Free energy of the spin-½ XYZ model on the edge-decorated triangular lattice at T = 12

The infinite edge-decorated triangular lattice has sites A, B, C and D in each cell (x,y). The bonds are A–B, A–B(−1,0), B–C, B–C(1,−1), B–D, B–D(0,−1) and their translates, where a bare letter means cell 0. Each site has Pauli matrices X, Y, Z, and H is the sum of −XᵢXⱼ − 2 YᵢYⱼ − 4 ZᵢZⱼ over bonds. Bound f = −T ln tr e^(−H/T) per site.

Bounds are rounded outwards (lower ones down, upper ones up). Gaps and their scale Δ come from the printed numbers, and Δ is rounded up.

Cover the lattice with copies of a tile of N sites. The product of their Gibbs states gives Nf ≤ −T ln tr e^(−H_tile/T) + ⟨cut bonds⟩ (Gibbs–Bogoliubov). For a lower bound, put bonds related by H's symmetries in one class, and divide each coupling in the tile by the share of its class that the tiles keep. H is then the mean of that tiling's symmetric images, and as f is concave in H, Nf is at least the scaled tile's free energy.

The tile 1 = A, 2 = B, 3 = C, 4 = D has these levels.
even number of ↓: −7 − 2√7, −1 − 2√31, −7 + 2√7, 1 (×2), 7 (×2), −1 + 2√31
odd number of ↓: 3 − 6√3, −5 (×2), 5 − 2√19, −3 (×2), 3 + 6√3, 5 + 2√19
The trace is e^(1.02) + e^(1.01) + e^(0.62) + 2e^(5/12) + e^(0.31) + … ≈ 19.536, and the cut bonds average zero, so f ≤ −8.9167. Scaling 1–2, 2–3, 2–4 by 2 makes the trace e^(2.05) + e^(2.02) + e^(1.23) + 2e^(5/6) + e^(0.62) + … ≈ 32.539, so f ≥ −10.4474.

These are the bounds from the most compact tiles found, with times that leave out that search.
N | bonds kept | f ≥ | f ≤ | time
4 | 3 of 6 | −10.4474 | −8.9167 | <0.01 s
8 | 7 of 12 | −10.1888 | −9.0130 | 0.02 s

Now order the sites by y, then x, then letter. Give each a shield, a few earlier sites, and let h be its bonds to earlier sites. By strong subadditivity, f is at least the mean over sites of ⟨h⟩ − T[S(site and shield) − S(shield)]. Each term alone is at least −T ln λmax(R), where R is e^(−h/T) traced over the site.
A has the earlier neighbour B(−1,0), and R = 2.140. Its shield then grows by C(1,−1), D(0,−1), D(−1,0).
B has the earlier neighbours A, C(1,−1), D(0,−1), and R has eigenvalues 2.140 (×4), 2.319 (×2), 3.171 (×2). Its shield then grows by D(−1,0).
C has the earlier neighbour B, and R = 2.140. Its shield then grows by D(−1,0), C(−1,0), D(−2,0).
D has the earlier neighbour B, and R = 2.140. Its shield then grows by C, D(−1,0), C(2,−1).
So −3 ln(2.140 × 3.171 × 2.140 × 2.140) gives f ≥ −10.31. The Markov entropy decomposition instead minimizes that mean over density matrices that agree wherever their images under H's symmetries overlap, with shields grown to k sites. Its gap to the best tiling's f ≤ −9.0130 is given relative to Δ = 1.24, the most that the best lower bound lets f lie below −T ln 2.
k | unknown averages | f ≥ | gap/Δ | time
1 | 24 | −9.9325 | 74% | 0.1 s
2 | 30 | −9.6401 | 51% | 0.08 s
3 | 96 | −9.6096 | 48% | 0.1 s
4 | 378 | −9.5550 | 44% | 0.6 s

These are some uncertified averages in the density matrices that attain those bounds, with a dash where none of them holds the sites.
average | k = 1 | k = 2 | k = 4
⟨XX⟩ on A, B | 0.013 | 0.021 | 0.025
⟨YY⟩ on A, B | 0.137 | 0.117 | 0.125
⟨ZZ⟩ on A, B | 0.433 | 0.378 | 0.337
⟨ZZ⟩ on A, C(1,−1) | 0.845 | 0.343 | 0.216
⟨ZZ⟩ on B(−1,0), C(1,−1) | – | 0.844 | 0.452
⟨ZZ⟩ on A, D(0,−1) | 0.845 | 0.254 | 0.138
⟨ZZ⟩ on B, D(−1,0) | – | 0.632 | 0.176

With translations as the only lattice symmetry, k = 3 gives −9.6696. For comparison, the high-temperature series −T ln 2 − (63/4)T⁻¹ + 12T⁻² + (1281/8)T⁻³ is no bound. It is set beside the bounds on f here.
T | k = 3 ≥ | tiles ≤ | series
48 | −33.597 | −33.458 | −33.593
24 | −17.283 | −17.002 | −17.259
12 | −9.610 | −9.013 | −9.454
6 | −6.650 | −5.387 | −5.709
3 | −6.086 | −4.025 | −0.066